A pentagon in the magnetic field B = 10

The vertices are (0, 0), (1, 0), (2, 1), (1, 2) and (0, 1). Bound the lowest eigenvalue λ₁ of the continuum (−i∇ − A)², with curl A = B and hard walls.

Bounds, including that on |A|, are rounded outwards (lower ones down, upper ones up). Percentages come from the printed bounds.

The flux is 10×2.5/2π = 3.98 quanta. Take A = B(0.2x − 0.5y + 0.3, 0.5x − 0.2y − 0.3).

corner | A/B | squared
(0, 0) | (0.3, −0.3) | 0.18
(1, 0) | (0.5, 0.2) | 0.29
(2, 1) | (0.2, 0.5) | 0.29
(1, 2) | (−0.5, −0.2) | 0.29
(0, 1) | (−0.2, −0.5) | 0.29

So |A| ≤ 0.539B, and by the triangle inequality no √λₙ moves faster than 0.539 per unit of B. If the bound so carried for level n exceeds Ritz value n − 1, Lehmann–Goerisch restores tight lower bounds below n. Each step thus spends at least one level. At B = 0, where Lehmann–Goerisch starts the chain from Liu's bound on a higher level, 8.0332 ≤ λ₁ ≤ 8.0334. Each row carries one bound to the next field, checks it against the Ritz value below it, and encloses λ₁ there.

at the old B | new B | carried bound | Ritz | λ₁
λ₂₅ ≥ 157.1 | 0.8 | (√157.1 − 0.4312)² ≥ 146.4 | λ₂₄ ≤ 143.8 | 8.058 to 8.059
λ₂₃ ≥ 140.2 | 1.1 | (√140.2 − 0.1617)² ≥ 136.3 | λ₂₂ ≤ 133.1 | 8.080 to 8.081
λ₂₀ ≥ 127.3 | 1.2 | (√127.3 − 0.0539)² ≥ 126.0 | λ₁₉ ≤ 122.7 | 8.089 to 8.090
λ₁₉ ≥ 121.6 | 1.6 | (√121.6 − 0.2156)² ≥ 116.8 | λ₁₈ ≤ 115.1 | 8.133 to 8.134
λ₁₈ ≥ 114.4 | 2.2 | (√114.4 − 0.3234)² ≥ 107.5 | λ₁₇ ≤ 106.7 | 8.222 to 8.223
λ₁₇ ≥ 105.9 | 2.6 | (√105.9 − 0.2156)² ≥ 101.5 | λ₁₆ ≤ 99.48 | 8.297 to 8.298
λ₁₅ ≥ 96.47 | 3.3 | (√96.47 − 0.3773)² ≥ 89.20 | λ₁₄ ≤ 88.09 | 8.457 to 8.458
λ₁₄ ≥ 87.75 | 3.5 | (√87.75 − 0.1078)² ≥ 85.74 | λ₁₃ ≤ 84.63 | 8.509 to 8.510
λ₁₂ ≥ 82.08 | 4.3 | (√82.08 − 0.4312)² ≥ 74.45 | λ₁₁ ≤ 73.46 | 8.748 to 8.750
λ₁₁ ≥ 73.21 | 5 | (√73.21 − 0.3773)² ≥ 66.89 | λ₁₀ ≤ 65.66 | 8.996 to 8.997
λ₁₀ ≥ 65.61 | 5.6 | (√65.61 − 0.3234)² ≥ 60.47 | λ₉ ≤ 59.91 | 9.235 to 9.236
λ₉ ≥ 59.62 | 6 | (√59.62 − 0.2156)² ≥ 56.33 | λ₈ ≤ 55.27 | 9.409 to 9.410
λ₈ ≥ 55.24 | 6.6 | (√55.24 − 0.3234)² ≥ 50.53 | λ₇ ≤ 50.17 | 9.688 to 9.690
λ₇ ≥ 50.04 | 7.5 | (√50.04 − 0.4851)² ≥ 43.41 | λ₆ ≤ 42.81 | 10.15 to 10.16
λ₆ ≥ 42.72 | 8.6 | (√42.72 − 0.5929)² ≥ 35.32 | λ₅ ≤ 34.82 | 10.78 to 10.79
λ₅ ≥ 34.80 | 8.9 | (√34.80 − 0.1617)² ≥ 32.91 | λ₄ ≤ 32.20 | 10.96 to 10.97
λ₄ ≥ 32.16 | 10 | (√32.16 − 0.5929)² ≥ 25.78 | λ₃ ≤ 22.47 | 11.6851 to 11.6853

After 17 steps with 611 quintic functions (5.9 s), 11.6851 ≤ λ₁ ≤ 11.6853, a width of 0.0055% of the magnetic shift, which is about 11.6853 − 8.0332 = 3.6521. Also 15.72 ≤ λ₂ ≤ 15.73 and 22.46 ≤ λ₃ ≤ 22.47. The Landau bound λ₁ ≥ B reaches 86% of λ₁, and the diamagnetic bound, which is the field-free 8.0332, reaches 69%. Uncertified, the field-free state has the position covariance C ≈ [0.0855, 0.0225; 0.0225, 0.0855], so its shift B² det C/tr C ≈ 3.98 in the best linear gauge is 1.09 times the true one.